N-representability conditions along a potential curve: starting from 7 electrons in 6 orbitals of the radical [O]=[Ge][Cl] with its O–Ge bond stretched to 2.45 Å

We compare three geometries.
A. The radical ClGeO (SMILES [O]=[Ge][Cl]), with its O–Ge bond stretched from 1.60 to 2.45 Å. It lies in the xy plane.
B. The radical ClGeO, with its O–Ge bond stretched from 1.60 to 2.85 Å. It lies in the xy plane.
C. The radical ClGeO, with its O–Ge bond stretched from 1.60 to 3.40 Å. It lies in the xy plane.

We keep 7 electrons in 6 localized ROHF/def2-SVP orbitals of the doublet, and freeze the other 50. Filled in the mean field: 1 = σ(O–Ge), 2 = s(Ge), 3 = pz(O). Half filled: 4 = p(O). Empty: 5 = pz(Ge), 6 = σ*(O–Ge).

H = Σ h_pq E_pq + ½ Σ (pq|rs)(E_pq E_rs − δ_qr E_ps), where E_pq = a_p†a_q + b_p†b_q, and a and b annihilate up and down electrons. Our bounds are for this finite model, defined by these rounded integrals, with h_pq = h_qp, (pq|rs) = (qp|rs) = (rs|pq) and all others zero. Repulsion integrals under 8 were replaced by their mean field. All energies are in millihartree. H leaves out the nuclear repulsion and the frozen electrons' energy, which change with the geometry, so only the gaps can be compared between geometries. Each integral is given at A/B/C.
h11 = −3383/−3114/−2910, h22 = −2106/−2015/−1908, h33 = −3395/−3315/−3231, h44 = −3459/−3364/−3271, h55 = −1763/−1642/−1515, h66 = −2191/−2064/−1916, h12 = −130/−96/−64, h16 = −591/−615/−636, h24 = −55/−3/−1, h26 = 247/194/142, h35 = 230/149/78, h46 = −17/1/−1
(11|11) = 644/583/544, (11|22) = 251/226/199, (11|33) = 598/583/572, (11|44) = 613/593/580, (11|55) = 245/213/184, (11|66) = 383/339/297, (22|22) = 439/438/437, (22|33) = 202/180/155, (22|44) = 201/179/154, (22|55) = 361/363/363, (22|66) = 335/332/327, (33|33) = 740/756/766, (33|44) = 687/696/701, (33|55) = 211/179/149, (33|66) = 339/308/274, (44|44) = 785/790/792, (44|55) = 206/176/148, (44|66) = 343/312/276, (55|55) = 349/350/351, (55|66) = 299/291/285, (66|66) = 353/337/321
(12|12) = 13/13/12, (13|13) = 41/34/30, (14|14) = 41/34/31, (16|16) = 111/113/116, (25|25) = 76/77/77, (26|26) = 58/60/62, (34|34) = 38/38/39, (35|35) = 16/0/0, (36|36) = 11/9/8, (46|46) = 12/10/8, (56|56) = 18/17/17
(11|12) = 21/16/11, (11|16) = 158/159/164, (11|24) = 10/0/0, (11|26) = −58/−45/−30, (11|35) = −52/−35/−18, (22|16) = −57/−65/−74, (22|26) = 11/9/0, (22|35) = 19/14/8, (33|12) = 11/10/9, (33|16) = 180/193/204, (33|24) = 11/0/0, (33|26) = −47/−38/−27, (33|35) = −82/−56/−30, (33|46) = 9/0/0, (44|12) = 10/10/8, (44|16) = 189/199/209, (44|24) = 13/0/0, (44|26) = −47/−38/−27, (44|35) = −74/−51/−27, (44|46) = 10/0/0, (55|16) = −39/−49/−59, (55|35) = 17/13/8, (66|12) = 11/8/0, (66|16) = 15/0/0, (66|26) = −20/−17/−13, (66|35) = −8/0/0
(12|26) = −25/−27/−27, (13|36) = 17/16/15, (13|56) = −8/0/0, (14|46) = 19/17/16, (16|35) = −34/−23/−12, (23|25) = 9/0/0, (25|56) = −8/0/0

We want one set of conditions that bounds the energy E of the lowest doublet well at all three geometries. Which are needed where? The variational 2-RDM (two-electron reduced density matrix) lower bound, or bootstrap, is a semidefinite program. Its unknowns are the one- and two-body moments (expectation values), and it minimizes ⟨H⟩ under conditions that the true state meets. The moments that it finds, the minimizer, need not be those of any state. They can be taken real, and averaged over spin rotations and the changes of orbitals' signs that leave H unchanged. For an open shell, averaging over rotations makes the program smaller but the bound weaker. We start with the sum rules ⟨N⟩ = 7, ⟨E_pq N⟩ = 7⟨E_pq⟩ and ⟨S²⟩ = ¾, and with ⟨O†O⟩ ≥ 0 for every O that removes two electrons (the P condition), adds two (Q) or moves one (G). At each step we try further conditions, going on to larger ones, up to a limit, if none gains much. We shortlist them by their results, and from that list keep the cheapest that lowers the largest gap at least half as much as the best.

For orbital 1, say, α1 = a1†a1, β1 = b1†b1, α1′ = 1 − α1, n1 = E11, m1 = 2 − n1, q1 = n1 − 1, S1 is its spin, and z1, s1 and d1 project on zero, single and double occupation. Numbers are computed in floating point unless they are called proved. Proved bounds are rounded outwards. Unproved energies and gains can be off by 1 in their last digit, as we round them so that they add up. Working uses the printed numbers, an expectation value given without working uses the unrounded moments, and a 0 may be a small number rounded.

The upper bounds come from trial states. Their main configurations are given as the number of electrons in each orbital, with their weights rounded down.
At A, the lowest doublet eigenvector is at −12426.557, with 222100 89.8%, 221110 2.4%, 121111 1.8%, 022102 1.7%, 122101 1.3%, 202120 1.2%.
At B, the lowest doublet eigenvector is at −11804.013, with 222100 75.0%, 221110 8.2%, 122101 4.9%, 121111 4.4%, 022102 4.1%, 202120 1.0%.
At C, the lowest doublet eigenvector is at −11282.701, with 221200 57.6%, 121201 27.4%, 021202 12.3%, 201220 0.84%, 111202 0.57%, 101221 0.43%.

Step 1. P, Q and G leave gaps of 19.727, 27.159 and 30.098.

We look at A. We show a few of the moments, rounded, in units of 10⁻³. We mostly pick ones that differ a lot from the trial state's, or that a test below depends on.
moment | meaning | trial state | minimizer
m3 | holes in pz(O) | 51 | 179
q4 | excess electrons in p(O) | 0 | 81
s4 | p(O) singly occupied | 1000 | 918
m2n5 | holes in s(Ge) times electrons in pz(Ge) | 59 | 130
m2n6 | holes in s(Ge) times electrons in σ*(O–Ge) | 24 | 106
E61 | an electron from σ(O–Ge) to σ*(O–Ge) | −26 | 43
E61E53 | electrons from σ(O–Ge) to σ*(O–Ge) and from pz(O) to pz(Ge) | 245 | 371
Against the trial state, the minimizer changes the terms of H that move no electrons by +19.42. Among the others, it saves most on moving an electron from σ(O–Ge) to σ*(O–Ge) (−11.99), then two electrons from σ(O–Ge) and pz(O) to pz(Ge) and σ*(O–Ge) (−8.61), then a pair from s(Ge) to σ*(O–Ge) (−5.16).

To find the numbered tests, we scan thousands of simple inequalities at the minimizer, and pick a few that it breaks, favouring short ones with a large estimated gain.

(1) X = β5 + α6 − α2′ takes integer values, so X(X − 1) ≥ 0.
⟨½X(X − 1)⟩ = ⟨α2′ − α2′β5 − α2′α6 + β5α6⟩ = 38 − 34 − 27 + 15 = −8, which is impossible. The trial state gives 5.9. Mixing in 8/13.9 ≈ 58% of the trial state would repair it, so alone it can close at most that much of the gap.

We look at B.
moment | meaning | trial state | minimizer
m3 | holes in pz(O) | 141 | 392
m3n5 | holes in pz(O) times electrons in pz(Ge) | 143 | 334
S3·S5 | spin correlation of pz(O) and pz(Ge) | −89 | −225
E61 | an electron from σ(O–Ge) to σ*(O–Ge) | −18 | 171
E62² | a pair from s(Ge) to σ*(O–Ge) | −114 | −222
Against the trial state, the minimizer changes the terms of H that move no electrons by +6.33. Among the others, it saves most on moving an electron from σ(O–Ge) to σ*(O–Ge) (−19.36), then a pair from s(Ge) to σ*(O–Ge) (−6.46), then an electron from pz(O) to pz(Ge) (−5.97).

(2) X = α2′ + α3′ − α5 takes integer values, so X(X − 1) ≥ 0.
⟨½X(X − 1)⟩ = ⟨α5 + α2′α3′ − α2′α5 − α3′α5⟩ = 159 + 19 − 35 − 159 = −16, which is impossible. The trial state gives 5.2.

We look at C.
moment | meaning | trial state | minimizer
m4 | holes in p(O) | 1 | 609
z2 | s(Ge) empty | 16 | 43
m2n5 | holes in s(Ge) times electrons in pz(Ge) | 59 | 147
S3·S5 | spin correlation of pz(O) and pz(Ge) | 0 | −330
E61 | an electron from σ(O–Ge) to σ*(O–Ge) | −203 | 323
Against the trial state, the minimizer changes the terms of H that move no electrons by +50.79. Among the others, it saves most on moving an electron from σ(O–Ge) to σ*(O–Ge) (−99.09).

(3) The spin of pz(Ge) can couple to s(Ge) only while that holds one electron, and S2·S5 is −¾ in a singlet and ¼ in a triplet. So S2·S5 ≤ ¼ s2.
⟨¼ s2 − S2·S5⟩ = ¼(9) − 9 = −6.75, which is impossible. The trial state gives 1.8. So alone it can close at most 6.75/8.55 ≈ 79% of the gap.

(4) X = α5 + β5 − α2′ takes integer values, so X(X − 1) ≥ 0.
⟨½X(X − 1)⟩ = ⟨α2′ − α2′α5 − α2′β5 + α5β5⟩ = 47 − 34 − 40 + 17 = −10, which is impossible. The trial state gives 5.1. So alone it can close at most 10/15.1 ≈ 66% of the gap.

Erdahl's T1 condition is ⟨O†O + OO†⟩ ≥ 0 for any sum O of products of three annihilators. The three-body terms cancel. T2 is like T1, but for products of a creator followed by two annihilators. T2′ extends T2 by letting each of its two squares add its own single annihilators, on any of the same orbitals, to O. Braces limit O to some orbitals. Three sets in braces give the orbitals for each of O's three factors. Doublet or quartet limits O to that spin. We can ask that a few orbitals have a positive reduced density matrix, with only the electron numbers and spins that the other orbitals can complete. Its higher moments are new unknowns, shared with any other condition on those orbitals.
A condition's cost is its number of Lagrange multipliers: one for an equation or inequality, and r(r + 1)/2 for each spin block with r rows, which makes 2034 for P, Q and G. Its gain is the rise in the bound when we add it and solve again.
To search for good orbitals for a type of condition, we estimate the gains of many choices at one geometry, solve with up to three of the most promising, and list the best at that geometry. Other candidates may just take the orbitals of a numbered test. In all we solve with 19 conditions, and list 12.
condition | cost | gain at A | gain at B | gain at C | largest gap
(1) alone | 1 | 0.562 | 0.144 | 0.000 | 30.098
(3) alone | 1 | 0.074 | 0.236 | 0.471 | 29.627
(4) alone | 1 | 0.000 | 0.161 | 0.367 | 29.731
doublet T2 on {1,2,6}†{2}{5} | 21 | 1.040 | 1.566 | 0.946 | 29.152
(3) for every choice of orbitals | 30 | 0.074 | 0.236 | 0.471 | 29.627
(4) for every choice of orbitals | 30 | 0.000 | 0.270 | 0.387 | 29.711
T2′ on {3,5} | 81 | 0.001 | 0.252 | 0.019 | 30.079
density matrix of {2,3,5} | 104 | 1.298 | 2.102 | 1.590 | 28.508
density matrix of {2,5,6} | 104 | 4.204 | 4.079 | 3.440 | 26.658
T1 on {2,5}{1,2,6}{1,5,6} | 181 | 7.237 | 12.414 | 18.905 | 14.745
doublet T2 on {1,2,6}†{2,6}{3,5} | 300 | 3.843 | 3.240 | 1.336 | 28.762
quartet T2 on {1,2,3,6} | 300 | 1.275 | 1.552 | 0.625 | 29.473
We keep T1 on {2,5}{1,2,6}{1,5,6}, and the gaps become 12.490, 14.745 and 11.193.

Step 2. The largest gap is at B.
moment | meaning | trial state | minimizer
d5 | pz(Ge) doubly occupied | 14 | 19
q4 | excess electrons in p(O) | 0 | 136
s4 | p(O) singly occupied | 1000 | 863
S3·S5 | spin correlation of pz(O) and pz(Ge) | −89 | −200
E61 | an electron from σ(O–Ge) to σ*(O–Ge) | −18 | 90

(5) W = 8 S3·S5 + 3 S4·S5 vanishes unless pz(Ge) has an unpaired electron. If only orbital 3 has one too, W ≥ −6, and if only 4 has, W ≥ −9/4. If both have, W is 11/4 in the quartet and −25/4 or ¾ in the doublets. So W ≥ −(25/4) s5.
⟨(25/4) s5 + 8 S3·S5 + 3 S4·S5⟩ = (25/4)(244) + 8(−200) + 3(−16) = −123, which is impossible. The trial state gives 22.5. So alone it can close at most 123/145.5 ≈ 85% of the gap.

(6) This tests a diagonal element of T2 on pz(O) and pz(Ge), with u = b5†a3a5, writing (u,v) for ⟨u†v + vu†⟩.
(u,u) = ⟨α3α5β5′ + α3′α5′β5⟩ = ⟨α5 − α3′α5 + α3′β5 − α5β5⟩ = 141 − 141 + 7 − 19 = −12, which is impossible. The trial state gives 10.1.

We solve with 29 conditions, and list 12. From a long list like this one we also drop some at random, but never the best of all at that geometry.
condition | cost | gain at A | gain at B | gain at C | largest gap
(5) alone | 1 | 0.066 | 0.156 | 0.057 | 14.589
T2 on {5}†{3}{5} | 4 | 0.166 | 0.378 | 0.008 | 14.367
T2 on {3,5} | 39 | 0.166 | 0.391 | 0.011 | 14.354
quartet T2 on {3,4,5} | 45 | 0.205 | 0.479 | 0.066 | 14.266
quartet T2 on {1,3,5,6}†{2,5}{3,5} | 78 | 0.281 | 0.652 | 0.015 | 14.093
T2′ on {3,5} | 81 | 0.166 | 0.391 | 0.011 | 14.354
density matrix of {3,4,5} | 104 | 0.944 | 1.884 | 0.498 | 12.861
T1 on {1,6}{3,5}{1,2,6} | 157 | 2.041 | 2.607 | 1.072 | 12.138
quartet T2 on {3,4,5,6} | 300 | 0.226 | 0.483 | 0.067 | 14.262
T1 on {2,5,6}{1,2,3,6}{1,3,5,6} | 796 | 4.554 | 4.909 | 2.784 | 9.836
T1 on {1,2,3,5,6} | 875 | 4.828 | 5.017 | 2.855 | 9.728
T2′ on {1,5,6}†{3,5}{2,3,4} | 1155 | 0.926 | 1.245 | 0.235 | 13.500
We keep T1 on {1,6}{3,5}{1,2,6}, and the gaps become 10.449, 12.138 and 10.121.

Step 3. The largest gap is at B.
moment | meaning | trial state | minimizer
m3 | holes in pz(O) | 141 | 330
s4 | p(O) singly occupied | 1000 | 876
m3n5 | holes in pz(O) times electrons in pz(Ge) | 143 | 311
S3·S5 | spin correlation of pz(O) and pz(Ge) | −89 | −196
E61 | an electron from σ(O–Ge) to σ*(O–Ge) | −18 | 100

(7) This tests the spins and occupations of pz(O), p(O) and pz(Ge) with the T2 operators u = b5†a3a5, v = b4†a3a4 and w = b4†a4a5.
(u,u) = ⟨α3α5β5′ + α3′α5′β5⟩ = ⟨α5 − α3′α5 + α3′β5 − α5β5⟩ = 146 − 143 + 12 − 20 = −5, which is already impossible
(v,v) = ⟨α3α4β4′ + α3′α4′β4⟩ = ⟨α4 − α3′α4 + α3′β4 − α4β4⟩ = 561 − 96 + 130 − 123 = 472
(w,w) = ⟨α4β4′α5 + α4′β4α5′⟩ = ⟨β4 − α4β4 + α4α5 − β4α5⟩ = 561 − 123 + 75 − 119 = 394
(u,v) = ⟨−a4†b5†b4a5⟩ = −44
(u,w) = ⟨−a4†b5†b4a3⟩ = −33
(v,w) = ⟨−a5†a3α4 + a5†a3β4⟩ = −74 + 107 = 33
For O = 13u + v + w, (O,O) = 169(−5) + 472 + 394 + 26(−44) + 26(−33) + 2(33) = −1915, which is impossible. The trial state gives 1120. So alone it can close at most 1915/3035 ≈ 63% of the gap.

(8) X = α2′ + α3′ + β3′ − α5 − β5 takes integer values, so X(X − 1) ≥ 0.
⟨½X(X − 1)⟩ = ⟨α5 + β5 + α2′α3′ + α2′β3′ − α2′α5 − α2′β5 + α3′β3′ − α3′α5 − β3′α5 − α3′β5 − β3′β5 + α5β5⟩ = 146 + 146 + 20 + 22 − 31 − 32 + 5 − 143 − 12 − 12 − 143 + 20 = −14, which is impossible. The trial state gives 13.3.

We solve with 16 conditions, and list 9.
condition | cost | gain at A | gain at B | gain at C | largest gap
(7) alone | 1 | 0.003 | 0.220 | 0.055 | 11.918
(8) for every choice of orbitals | 60 | 0.014 | 0.130 | 0.248 | 12.008
density matrix of {2,3,5} | 104 | 0.539 | 1.090 | 1.014 | 11.048
density matrix of {3,4,5} | 104 | 0.466 | 1.186 | 0.573 | 10.952
T1 on {1,2}{2,5,6}{1,3,5,6} | 480 | 1.892 | 2.044 | 1.558 | 10.094
density matrix of {1,2,5,6} | 846 | 3.737 | 5.096 | 6.199 | 7.042
doublet T2 on {1,2,6}†{3,5}{2,4,5,6} | 1035 | 0.907 | 0.910 | 0.154 | 11.228
quartet T2 on {1,2,3,5,6} | 1275 | 1.264 | 0.654 | 0.016 | 11.484
T1 on {1,5,6}{1,2,3,4}{1,2,5,6} | 1312 | 3.036 | 3.016 | 1.781 | 9.122
We keep the density matrix of {1,2,5,6}, and the gaps become 6.712, 7.042 and 3.922.

Step 4. The largest gap is at B. The unit is now 10⁻⁴.
moment | meaning | trial state | minimizer
q4 | excess electrons in p(O) | 1 | 747
s4 | p(O) singly occupied | 9999 | 9238
m3n5 | holes in pz(O) times electrons in pz(Ge) | 1433 | 2679
S3·S5 | spin correlation of pz(O) and pz(Ge) | −893 | −1605
E61 | an electron from σ(O–Ge) to σ*(O–Ge) | −185 | 339

(9) This tests the amplitude for moving an electron from pz(O) to pz(Ge) with the T2 operators u = b5†a3a5, v = b3†a3a5 and w = b4†a4a5.
(u,u) = ⟨α3α5β5′ + α3′α5′β5⟩ = ⟨α5 − α3′α5 + α3′β5 − α5β5⟩ = 1207 − 1205 + 135 − 198 = −61, which is already impossible
(v,v) = ⟨α3β3′α5 + α3′β3α5′⟩ = ⟨α3′ − α3′β3′ − α3′α5 + β3′α5⟩ = 1372 − 38 − 1205 + 135 = 264
(w,w) = ⟨α4β4′α5 + α4′β4α5′⟩ = ⟨β4 − α4β4 + α4α5 − β4α5⟩ = 5374 − 754 + 560 − 962 = 4218
(u,v) = ⟨b5†b3α3′ − b5†b3α5⟩ = −206 − (−274) = 68
(u,w) = ⟨−a4†b5†b4a3⟩ = −339
(v,w) = ⟨−a3†b4†b3a4⟩ = 328
For O = 14u − 4v + w, (O,O) = 196(−61) + 16(264) + 4218 − 112(68) + 28(−339) − 8(328) = −23246, which is impossible. The trial state gives 15127. So alone it can close at most 23246/38373 ≈ 61% of the gap.

(10) X = α2′ + β3′ − β5 takes integer values, so X(X − 1) ≥ 0.
⟨½X(X − 1)⟩ = ⟨β5 + α2′β3′ − α2′β5 − β3′β5⟩ = 1207 + 140 − 223 − 1205 = −81, which is impossible. The trial state gives 52.

We solve with 25 conditions, and list 12.
condition | cost | gain at A | gain at B | gain at C | largest gap
(9) alone | 1 | 0.106 | 0.310 | 0.000 | 6.732
(10) for every choice of orbitals | 60 | 0.084 | 0.168 | 0.098 | 6.874
density matrix of {2,3,5} | 104 | 1.399 | 1.882 | 1.103 | 5.313
density matrix of {3,4,5} | 104 | 0.435 | 1.370 | 0.707 | 6.277
quartet T2 on {1,3,4,5} | 300 | 0.150 | 0.391 | 0.000 | 6.651
doublet T2 on {1,4,6}†{4}{1,3,4,5,6} | 378 | 0.380 | 0.330 | 0.000 | 6.712
T2′ on {3,4,5} | 606 | 0.153 | 0.383 | 0.000 | 6.659
T2′ on {1,3,6} | 606 | 0.000 | 0.000 | 0.035 | 7.042
density matrix of {2,3,4,5} | 846 | 2.034 | 2.661 | 1.395 | 4.678
doublet T2 on {1,3,6}†{1,4}{1,2,3,4,6} | 1176 | 0.615 | 0.287 | 0.068 | 6.755
all of T1 | 2695 | 2.363 | 2.578 | 1.432 | 4.464
T2′ on {1,3,5,6}†{2,5}{1,2,3,5,6} | 3181 | 0.461 | 0.526 | 0.231 | 6.516
We keep the density matrix of {2,3,5}, and the gaps become 5.313, 5.160 and 2.819.

Step 5. The largest gap is at A.
moment | meaning | trial state | minimizer
d6 | σ*(O–Ge) doubly occupied | 256 | 334
q4 | excess electrons in p(O) | 1 | 356
s4 | p(O) singly occupied | 9998 | 9614
S1·S6 | spin correlation of σ(O–Ge) and σ*(O–Ge) | −138 | −197
E61 | an electron from σ(O–Ge) to σ*(O–Ge) | −265 | −317

(11) This tests the amplitude for moving an electron from σ(O–Ge) to σ*(O–Ge) with the T2 operators u = b6†a1a6, v = b6†a2a6 and w = b4†a4a6.
(u,u) = ⟨α1α6β6′ + α1′α6′β6⟩ = ⟨α6 − α1′α6 + α1′β6 − α6β6⟩ = 504 − 420 + 288 − 334 = 38
(v,v) = ⟨α2α6β6′ + α2′α6′β6⟩ = ⟨α6 − α2′α6 + α2′β6 − α6β6⟩ = 504 − 103 + 94 − 334 = 161
(w,w) = ⟨α4β4′α6 + α4′β4α6′⟩ = ⟨β4 − α4β4 + α4α6 − β4α6⟩ = 5178 − 371 + 241 − 332 = 4716
(u,v) = ⟨a2†a1α6 − a2†a1β6⟩ = 104 − 74 = 30
(u,w) = ⟨−a4†b6†b4a1⟩ = 597
(v,w) = ⟨−a4†b6†b4a2⟩ = −180
For O = 8u − 2v − w, (O,O) = 64(38) + 4(161) + 4716 − 32(30) − 16(597) + 4(−180) = −3440, which is impossible. The trial state gives 2670. So alone it can close at most 3440/6110 ≈ 56% of the gap.

We solve with 13 conditions, and list 7.
condition | cost | gain at A | gain at B | gain at C | largest gap
(11) alone | 1 | 0.206 | 0.000 | 0.000 | 5.160
density matrix of {1,3,4,6} | 846 | 2.503 | 2.564 | 1.267 | 2.810
T1 on {1,4}{2,4,6}{1,2,3,5,6} | 925 | 0.803 | 0.606 | 0.115 | 4.554
quartet T2 on {1,2,4,5,6} | 1275 | 0.475 | 0.372 | 0.031 | 4.838
quartet T2 on {1,2,4,6}†{1,2,4,6}{2,3,4,5,6} | 1596 | 0.474 | 0.340 | 0.161 | 4.839
all of T1 | 2695 | 1.623 | 1.346 | 0.453 | 3.814
T2′ on {1,3,4,6} | 2928 | 1.398 | 0.838 | 0.404 | 4.322
We keep the density matrix of {1,3,4,6}, and the gaps become 2.810, 2.596 and 1.552.

The non-parallelity error, the largest gap less the smallest, has gone from 10.371 to 1.258. For comparison, P, Q and G would leave 6.036, 8.119 and 8.109 with all of T1 at a cost of 2695, or 3.575, 14.326 and 22.545 with all of T2′ at a cost of 30201.

For the member of the multiplet with Sz = S, which S₊ annihilates, instead of the average over rotations, P, Q and G alone would cost 5772 and leave an energy gap of 13.182 at A, 17.724 at B and 20.904 at C.

For the conditions that we kept, the Lagrange multipliers write H as a constant plus terms with nonnegative expectation values (a sum-of-squares certificate, too long to print). Rounding them and the trial states, checking in exact arithmetic and rounding the result outwards proves −12429.367 ≤ E(A) ≤ −12426.556, −11806.610 ≤ E(B) ≤ −11804.012 and −11284.253 ≤ E(C) ≤ −11282.700.
Evaluating the certificate in the trial state shows where the remaining gap at A is, rounded so as to add up: 0.092 in P, 0.559 in Q, 0.956 in G, 0.285 in T1 on {1,6}{3,5}{1,2,6}, 0.374 in the density matrix of {1,2,5,6}, 0.242 in the density matrix of {2,3,5} and 0.302 in the density matrix of {1,3,4,6}. The other condition has under 0.001.